Two proposed lower bounds for masses 9, 1 and 1 and charges −1, −1 and 3

In the 3D continuum (ħ = 1), three particles with masses 9, 1 and 1 and charges −1, −1 and 3 have
H = p₁²/18 + p₂²/2 + p₃²/2 + 1/r₁₂ − 3/r₁₃ − 3/r₂₃.
E is the bottom of the spectrum at zero total momentum, with no exchange symmetry imposed.
Test these claims.
(a) Give each attracted particle half of p₃²/2, for reduced masses 18/11 and 2/3, and drop the repulsion: E ≥ −(18/11)·3²/2 − (2/3)·3²/2.
(b) Particle 1 has at least −4.05, and screens particle 2's attraction from 3 to 2, so E ≥ −4.05 − (1/2)·2²/2.

Final and intermediate bounds are rounded outwards (lower ones down, upper ones up), with their coefficients rounded in the safe direction and the masses around a fixed centre up. Gaps come from the printed bounds.

1. A trial state. Any state's mean energy bounds E from above. Put r₁₂ = x + y, r₁₃ = x + z, r₂₃ = y + z, with volume r₁₂r₁₃r₂₃ dx dy dz. For the weight exp(−αx − βy − γz), let Π = αβγ. In units of 1/Π³, the overlap (the integral of 1) is 2(α + β + γ)(αβ + αγ + βγ) − 4Π, and the integral of 1/r₁₂ is 2α²β² + (α + β + γ)Π. By parts, ψ = e^(−F) has ⟨p²⟩ = ⟨∇²F⟩/2. Take ψ = exp(−r₁₂ − 9r₁₃/2 − 3r₂₃/2).
ψ² has (α, β, γ) = (11, 5, 12), Π = 660 and overlap 2·28·247 − 4·660 = 11192. 1/r₁₂ gives 2·55² + 18480 = 24530, 1/r₁₃ gives 2·132² + 18480 = 53328 and 1/r₂₃ gives 2·60² + 18480 = 25680.
Then p₁² gives 24530 + (9/2)·53328 = 264506, p₂² gives 24530 + (3/2)·25680 = 63050 and p₃² gives (9/2)·53328 + (3/2)·25680 = 278496. The kinetic energy is (1/18)·264506 + (1/2)·63050 + (1/2)·278496 = 1669210/9 and the net attraction is −24530 + 3·53328 + 3·25680 = 212494.
Multiplying the exponents by λ gives ⟨H⟩ ≤ 16.572λ² − 18.986λ. At λ ≈ 0.5728, E ≤ −18.986²/(4·16.572) ≤ −5.437.

2. A bound that holds. Since p₃² = (p₁ + p₂)² = 0.3p₁² − 3p₂²/7 + (10/7)(0.7p₁ + p₂)², the kinetic energy is at least that of masses 2.44 and 7/4 around a fixed centre. Without 1/r₁₂ the ground state is exp(−7.32r₁₃ − 21r₂₃/4), at −10.98 − 63/8 = −18.855, and the next level is 189/32 higher. The bare ground state has ⟨r₁₂⟩ = 3/14.64 + 3/(21/2) − (3·7.32² + 7·7.32·(21/4) + 3·(21/4)²)/(2·12.57³) ≤ 0.3617, so by Cauchy–Schwarz 1/r₁₂ is at least 1/0.3617 times its projector. That lifts this one state and leaves the next level where it is.
E ≥ −18.855 + min(1/0.3617, 189/32) ≥ −16.091.

3. The claims.
(a) comes to −10.364 (rounded down), and is sound. The two atoms don't commute, but a sum of operators is at least the sum of their minima.
(b) comes to −5.05, and is false: the trial state lies at least 0.387 below it. By Newton's theorem 1/r₂₃ is the most that a spherical cloud can repel, so this is an upper bound.

Result: −10.364 ≤ E ≤ −5.437. Relative to the trial state's total binding, 5.437, the gaps are 196% (Bazley) and 90.6% (claim (a)).